A particle in a polyomino of 14 squares

· A · · · ·
· B · · · ·
C D · · E ·
F G H I J K
· L M · N ·

A to N are unit squares. Bound the lowest eigenvalue λ of the continuum −∇² in the lettered region, with ψ = 0 on its walls. Then bound the probabilities of some well-occupied squares.

Bounds, including those on probabilities, are rounded outwards (lower ones down, upper ones up). Gaps and the probabilities' ranges come from the printed bounds.

Enlarging the region lowers λ, so the enclosing 6×5 box gives λ ≥ π²(1/36 + 1/25) ≥ 0.6689. Rounding it into a disc of the same area 14 also lowers it (Faber–Krahn), so λ ≥ 2.4048²π/14 ≥ 1.297. Along a wall-to-wall chord of length ℓ, the kinetic energy is at least π²/ℓ² per unit probability. Summed over the axis-parallel chords through a point, 1/ℓ² is 1/36 + 1/25 = 61/900 in G; 1/36 + 1/9 = 5/36 in J; 1/36 + 1/4 = 5/18 in F and H; 1/25 + 1/4 = 29/100 in D and L; 1/4 + 1/4 = 1/2 in C and M; 1/36 + 1 = 37/36 in I and K; and no less in A, B, E and N. So λ ≥ 61π²/900 ≥ 0.6689.

The inscribed 2×2 rectangle CDFG gives λ ≤ π²/2 ≤ 4.935. A better trial state mixes the normalized ground states of four rectangles, each extended by zero: u₁ on CDFG (2×2, level 4.935), u₂ on GHLM (2×2, level 4.935), u₃ on FGHIJK (6×1, level 10.15) and u₄ on ABDGL (1×5, level 10.27). Where they overlap, (∫uᵢuⱼ, ∫∇uᵢ·∇uⱼ) is (0.101, −0.500) for u₁u₂; (0.214, 0.590) for u₁u₃; (0.442, 1.27) for u₁u₄; (0.372, 1.03) for u₂u₃; (0.273, 0.784) for u₂u₄; (0.166, 0.112) for u₃u₄. These are rounded to the safe side, and ψ = 10u₁ + 10u₂ + u₃ + u₄ has ∫ψ² ≥ 248.552 and ∫|∇ψ|² ≤ 981.124, so λ ≤ 3.948.

Hersch's method gives each shared edge its own number p, and adds p∫ψ² over that edge to the energy on one side and −p∫ψ² on the other, which changes nothing in total. Each square then separates into intervals with these Robin coefficients at their ends (∞ at walls), and λ is at least the lowest square's level. The table gives each interval's two coefficients and its ground state, with rounded constants and coordinates measured within the square, and adds up the exact levels, each rounded down.

square | x ends: ground state | y ends: ground state | level ≥
A | (∞, ∞): sin(πx) | (−2.6, ∞): sinh(2.57(1−y)) | 9.86 − 6.61 = 3.25
B | (∞, ∞): sin(πx) | (−2.6, 2.6): exp(−2.6y) | 9.86 − 6.76 = 3.10
C | (∞, −0.6): sin(1.05x) | (−0.2, ∞): sin(1.43(1−y)) | 1.10 + 2.05 = 3.15
D | (0.6, ∞): sin(1.88(1−x)) | (−0.9, 2.6): sinh(0.642(1−y) + 0.25) | 3.53 − 0.42 = 3.11
E | (∞, ∞): sin(πx) | (−2.6, ∞): sinh(2.57(1−y)) | 9.86 − 6.61 = 3.25
F | (∞, −0.9): sin(0.542x) | (∞, 0.2): sin(1.69y) | 0.29 + 2.85 = 3.14
G | (0.9, 0.9): cos(1.25x − 0.62) | (0.9, 0.9): cos(1.25y − 0.62) | 1.55 + 1.55 = 3.10
H | (−0.9, 2.5): sinh(0.654(1−x) + 0.27) | (0.6, ∞): sin(1.88(1−y)) | −0.43 + 3.53 = 3.10
I | (−2.5, 0.9): cosh(2.52(1−x) + 0.37) | (∞, ∞): sin(πy) | −6.33 + 9.86 = 3.53
J | (−0.9, 2.6): sinh(0.642(1−x) + 0.25) | (2.6, 2.6): cos(1.89y − 0.94) | −0.42 + 3.55 = 3.13
K | (−2.6, ∞): sinh(2.57(1−x)) | (∞, ∞): sin(πy) | −6.61 + 9.86 = 3.25
L | (∞, 0.2): sin(1.69x) | (∞, −0.9): sin(0.542y) | 2.85 + 0.29 = 3.14
M | (−0.2, ∞): sin(1.43(1−x)) | (∞, −0.6): sin(1.05y) | 2.05 + 1.10 = 3.15
N | (∞, ∞): sin(πx) | (∞, −2.6): sinh(2.57y) | 9.86 − 6.61 = 3.25

Hence λ ≥ 3.10, set by B, G and H. Subdividing tightens this. Each row below uses the optimal p on its grid for the lower bound, and Rayleigh–Ritz with piecewise biquadratic functions for the upper one. Graded parts grow as 1:3:5:… from both ends.

parts per side | numbers p | functions | lower | upper | gap/upper | time
1 | 15 | 31 | 3.13 | 3.65 | 14% | 9 ms
2 equal | 86 | 173 | 3.32 | 3.61 | 8.0% | 20 ms
4 equal | 396 | 793 | 3.45 | 3.59 | 3.9% | 50 ms
8 equal | 1688 | 3377 | 3.519 | 3.575 | 1.6% | 0.2 s
8 graded | 1688 | 3377 | 3.539 | 3.571 | 0.90% | 0.2 s
16 graded | 6960 | 13921 | 3.5608 | 3.5696 | 0.25% | 0.9 s

The certificate's 3.10 closes 79% of the gap between Faber–Krahn's 1.297 and the upper bound 3.5696.

Add a potential ±v where the ground state has probability P. As a trial state it gives λ(±v) ≤ λ ± vP, so with λ ≤ 3.5696, Hersch's lower bounds on λ(+v) and λ(−v) confine P.

place | v | λ(+v) ≥ | λ(−v) ≥ | proved range of P | best trial state
G | 1 | 3.9205 | 3.1448 | 35.0% to 42.5% | 38.7%
H | 1 | 3.6640 | 3.4096 | 9.4% to 16.0% | 12.5%
D | 1 | 3.6639 | 3.4097 | 9.4% to 16.0% | 12.5%
F | 1 | 3.6452 | 3.4408 | 7.5% to 12.9% | 10.1%